A donor in a prolate valley and a magnetic field

The masses along x, y and z are 1, 1 and 5. In effective atomic units H = ½(p_x + A_x)² + ½(p_y + A_y)² + 0.1p_z² − 1/r, with A = 0.025(−y, x, 0) for a field B = 0.05. Enclose E, the second level with L_z = m = −2 and even parity under z → −z, in the 3D continuum.

Bounds are rounded outwards (lower ones down, upper ones up). Gaps and percentages come from the printed numbers.

Without the attraction the spectrum starts at E₀ = 0.025, the lowest Landau level.

Lowering every inverse mass to 0.2 and dropping the harmonic term leaves a Coulomb level with n = 4, so E ≥ −1/(2·0.2·4²) − 0.05 ≥ −0.20625.

To prove E ≥ ε, show that H − ε has at most one negative eigenvalue. For a share t of the kinetic energy, write H − ε = [t(p² + λ²)/2 − 1/r] + W. The bracket is diagonal in the Sturmians, which are Coulomb functions with the common exponent λ and ⟨1/r⟩ = 1. Its entries are tλn − 1, with n = radial nodes + ℓ + 1, so only the first few are negative. W is a sum of squares ‖Xψ‖². Projecting each Xψ on a few Sturmians can only lower it, and leaves a finite matrix (Bazley–Fox).

Take t = 0.2, λ = 1.05 and ε = −0.10026, so that W = 0.4|p_x − ip_y − 0.025i(x − iy)|² + 0.0000625(x² + y²) + 0.00001 in this sector, where |X|² means X†X. Drop the last term, which is positive. Let c₁ to c₈ be ψ's coefficients on (nℓ) = 3d, 4d, 5d, 5g, 6d, 6g, 7d, 7g. The bracket is nonnegative on all others, and on these it gives
  −0.37c₁² − 0.16c₂² + 0.05c₃² + 0.05c₄² + 0.26c₅² + 0.26c₆² + 0.47c₇² + 0.47c₈².
Projected on n ≤ 5, the term in |p_x − ip_y − 0.025i(x − iy)|² adds
  0.8863(c₁ + 0.4551c₂ − 0.2317c₃ + 0.2951c₄ − 0.1537c₅ + 0.09955c₆ + 0.008615c₇ − 0.005020c₈)²
  + 0.7312(c₂ + 0.2211c₃ − 0.04045c₄ − 0.5016c₅ + 0.3288c₆ + 0.02588c₇ − 0.01508c₈)².
The term in x² + y² adds
  0.001944(c₁ − (√6/2)c₂ + (√21/7)c₃ − (5√7/42)c₄ − (√14/28)c₅ + (√70/84)c₆)²
  + 0.002915(c₂ − (3√14/7)c₃ + (5√42/189)c₄ + (3√21/14)c₅ − 0.3524c₆ − (√21/21)c₇ + 0.1271c₈)²
  + 0.001684(c₃ − (31√6/52)c₅ + (3√6/13)c₇)²
  + 0.001950(c₄ − (7√10/26)c₆ + (2√55/65)c₈)²
  + 3.925e-4(c₅ − 0.6667c₇)²
  + 0.001256(c₆ − (√22/11)c₈)².
The sum has the diagonal 0.518, 0.761, 0.143, 0.131, 0.472, 0.351, 0.471, 0.471. Eliminating c₈ down to c₁ gives the pivots 0.471, 0.471, 0.351, 0.419, 0.129, 0.096, 0.250, −0.196. With only one negative pivot, E ≥ −0.10026.

Now every square is projected on n ≤ N + 1 and ℓ ≤ max ℓ + 1. The upper bound is Rayleigh–Ritz's on n ≤ N, with its own λ, and both are checked in interval arithmetic.
N | max ℓ | functions | λ | t | lower | upper | gap/binding | seconds, given λ
4 | 3 | 2 | 0.95 | 0.2 | −0.090 | −0.025 | 0.80 | 0.1
5 | 4 | 4 | 0.85 | 0.2 | −0.0628 | −0.0509 | 0.15 | 0.1
7 | 6 | 9 | 0.85 | 0.186 | −0.05640 | −0.05506 | 0.017 | 0.1
9 | 8 | 16 | 0.85 | 0.18 | −0.055984 | −0.05575 | 0.0029 | 0.1
12 | 11 | 30 | 0.85 | 0.18 | −0.0559425 | −0.0559294 | 1.6e-4 | 0.1
16 | 15 | 56 | 1.2 | 0.1 | −0.055939298 | −0.055939174 | 1.5e-6 | 0.1
22 | 19 | 108 | 1.5 | 0.067 | −0.0559392630 | −0.0559392619 | 1.4e-8 | 0.2
The binding energy obeys 0.0809392619 ≤ E₀ − E ≤ 0.0809392630, and relative gaps use its lower end. The earlier lower bounds fall short of the best upper one by 186% (heaviest mass) and 55% (the worked projection).

At N = 12 and ε = −0.0559425, W = 0.41|p_x − ip_y − 0.025i(x − iy)|² + 0.00005625(x² + y²) + 0.01p_z² + 0.0024175. Without the term in |p_x − ip_y − 0.025i(x − iy)|², the bound is −0.16; without x² + y², the bound is −0.0605; without p_z², the bound is −0.0577.

Keeping only the lowest angular momenta, at N = 12 and the same λ, with t searched afresh:
max ℓ | its weight in ψ at N = 22 (uncertified) | lower | upper
2 | 0.3799 | −0.097 | −0.031
4 | 0.5262 | −0.0605 | −0.0518
6 | 0.0848 | −0.05628 | −0.05523
8 | 0.0083 | −0.055967 | −0.055848

The best Ritz function's moments (uncertified) are ⟨1/r⟩ ≈ 0.109, ⟨x² + y²⟩ ≈ 78.0, ⟨z²⟩ ≈ 35.6, ⟨p_x² + p_y²⟩ ≈ 0.126 and ⟨p_z²⟩ ≈ 0.163.

Other levels, bounded the same way:
sector | level | lower | upper | level − E ≥ | ≤
m = 0, even in z | 1 | −0.790748 | −0.790733 | −0.734809 | −0.734793
m = 0, odd in z | 1 | −0.292088 | −0.292086 | −0.236149 | −0.236146
m = −1, even in z | 1 | −0.181165 | −0.181145 | −0.125226 | −0.125205
m = −2, even in z | 1 | −0.096052 | −0.096050 | −0.040113 | −0.040110

Varying B:
B | E₀ | binding at least | at most
0.015 | 0.0075 | 0.057399 | 0.057400
0.035 | 0.0175 | 0.072331 | 0.072332
0.05 | 0.025 | 0.080939 | 0.080940
0.07 | 0.035 | 0.090474 | 0.090484